Bottom of the lowest band, from local energies, in a hexagonal lattice with plane group p6mm

A particle in the infinite continuum has H = −∇² + V, where

V = 3 C₁ − 3 C₂
C₁ = cos(3x − 2y) + cos(3x − y) + cos(2x − 3y) + cos(2x + y) + cos(x − 3y) + cos(x + 2y)
C₂ = cos 3x + cos 3y + cos(3x − 3y)

The coordinates are the phases bᵢ·r of the cell's reciprocal basis, so ∇² = ∂x² + ∂x∂y + ∂y², with energies in units of ħ²b₁²/2m. Reciprocal vectors G = (h, j) have integer entries, and |G|² = h² + hj + j². Bound the least energy E₀, which is measured from V's mean.

Bounds are rounded outwards (lower ones down, upper ones up). Percentages come from the printed numbers.

Term by term V ≥ −(3×6 + 3×3) = −27, and subdividing the cell proves V ≥ v = −18.1. To improve on E₀ ≥ −18.1, write H = (∇ + ∇S)†·(∇ + ∇S) + ε, with S real and periodic. Here ε = V + ∇²S − |∇S|² is the local energy of exp(−S). The first term is nonnegative and annihilates exp(−S), so min ε ≤ E₀ ≤ max ε (Barta).

Build S from C₁ and C₂. Each symmetrized wave C below has −∇²C = tC, so its coefficient in ∇Cᵢ·∇Cⱼ is that in CᵢCⱼ times (tᵢ + tⱼ − t)/2.

wave | t | size at most
C₁ | 7 | 6
C₂ | 9 | 3
C₃ = cos x + cos y + cos(x − y) | 1 | 3
C₄ = cos(2x − y) + cos(x − 2y) + cos(x + y) | 3 | 3
C₅ = cos 2x + cos 2y + cos(2x − 2y) | 4 | 3
C₆ = cos(4x − 2y) + cos(2x − 4y) + cos(2x + 2y) | 12 | 3
C₇ = cos(4x − 3y) + cos(4x − y) + cos(3x − 4y) + cos(3x + y) + cos(x − 4y) + cos(x + 3y) | 13 | 6
C₈ = cos 4x + cos 4y + cos(4x − 4y) | 16 | 3
C₉ = cos(5x − 3y) + cos(5x − 2y) + cos(3x − 5y) + cos(3x + 2y) + cos(2x − 5y) + cos(2x + 3y) | 19 | 6
C₁₀ = cos(5x − 4y) + cos(5x − y) + cos(4x − 5y) + cos(4x + y) + cos(x − 5y) + cos(x + 4y) | 21 | 6
C₁₁ = cos 5x + cos 5y + cos(5x − 5y) | 25 | 3
C₁₂ = cos(6x − 3y) + cos(3x − 6y) + cos(3x + 3y) | 27 | 3
C₁₃ = cos(6x − 4y) + cos(6x − 2y) + cos(4x − 6y) + cos(4x + 2y) + cos(2x − 6y) + cos(2x + 4y) | 28 | 6
C₁₄ = cos(6x − 5y) + cos(6x − y) + cos(5x − 6y) + cos(5x + y) + cos(x − 6y) + cos(x + 5y) | 31 | 6
C₁₅ = cos 6x + cos 6y + cos(6x − 6y) | 36 | 3

C₁² = 3 + C₃ + C₄ + C₁ + C₆ + C₈ + C₁₀ + C₁₁ + C₁₂ + (1/2) C₁₃, so |∇C₁|² = 21 + (13/2) C₃ + (11/2) C₄ + (7/2) C₁ + C₆ − C₈ − (7/2) C₁₀ − (11/2) C₁₁ − (13/2) C₁₂ − (7/2) C₁₃
C₁C₂ = C₃ + C₅ + (1/2) C₇ + (1/2) C₉ + (1/2) C₁₃ + (1/2) C₁₄, so ∇C₁·∇C₂ = (15/2) C₃ + 6 C₅ + (3/4) C₇ − (3/4) C₉ − 3 C₁₃ − (15/4) C₁₄
C₂² = 3/2 + C₂ + C₁₂ + (1/2) C₁₅, so |∇C₂|² = 27/2 + (9/2) C₂ − (9/2) C₁₂ − (9/2) C₁₅

For S = s₁C₁ + s₂C₂, ε has mean −21 s₁² − 13.5 s₂², and its terms include C₁ times 3 − 7 s₁ − 3.5 s₁² and C₂ times −3 − 9 s₂ − 4.5 s₂².

The coefficients 3/7 and −1/3 would make ∇²S cancel V. Tuned for a term-by-term estimate, S = 0.19 C₁ − 0.084 C₂ gives
ε = −0.853356 + 1.54365 C₁ − 2.275752 C₂ + 0.00475 C₃ − 0.19855 C₄ + 0.19152 C₅ − 0.0361 C₆ + 0.02394 C₇ + 0.0361 C₈ − 0.02394 C₉ + 0.12635 C₁₀ + 0.19855 C₁₁ + 0.266402 C₁₂ + 0.03059 C₁₃ − 0.1197 C₁₄ + 0.031752 C₁₅.
The waves add up to at most 20.928 in size, so E₀ ≥ −21.79, which is no better than v.

Tuned for the true minimum, S = 0.095 C₁ − 0.32 C₂ gives
ε = −1.571925 + 2.3034125 C₁ − 0.5808 C₂ + 0.3973375 C₃ − 0.0496375 C₄ + 0.3648 C₅ − 0.009025 C₆ + 0.0456 C₇ + 0.009025 C₈ − 0.0456 C₉ + 0.0315875 C₁₀ + 0.0496375 C₁₁ + 0.5194625 C₁₂ − 0.1508125 C₁₃ − 0.228 C₁₄ + 0.4608 C₁₅.
Subdivision proves −8.63 ≤ ε ≤ 13.7 everywhere.

Since min ε is concave in S, it can be maximized numerically, and then proved by subdivision. The listed waves join S in order of their terms' sizes in the last ε above. The shortfall is measured from the upper end of −7.1470 ≤ E₀ ≤ −7.1469, which Ritz's method and a Schur complement give in 498 fully symmetric functions (the ground state is positive, so it has that symmetry).

waves in S | rounded coefficients of C₁, C₂ | E₀ ≥ | relative shortfall | time
C₁ and C₂ | 0.095, −0.32 | −8.63 | 21% | 50 ms
+ C₁₂, C₁₅ | 0.11, −0.39 | −7.91 | 11% | 50 ms
+ C₃, C₅, C₁₄ | 0.25, −0.20 | −7.60 | 6.3% | 0.2 s
+ C₄, C₆, C₇, C₈, C₉, C₁₀, C₁₁, C₁₃ | 0.097, −0.18 | −7.159 | 0.17% | 3.2 s

Add one wave to C₁ and C₂ and optimize again, for six of the 13 others. C₃ with a rounded coefficient of 0.15 gives E₀ ≥ −8.59 (removing 2.7% of the shortfall), C₅ with 0.37 gives −8.25 (26%), C₁₂ with 0.032 gives −8.04 (40%), C₁₃ with −0.0029 gives −8.58 (3.4%), C₁₄ with −0.014 gives −8.12 (34%) and C₁₅ with 0.019 gives −8.06 (38%).

Second-order perturbation theory gives −3²×3/7 − 3²×(3/2)/9 ≈ −5.357, which is provably too high, by about 25% of |E₀|.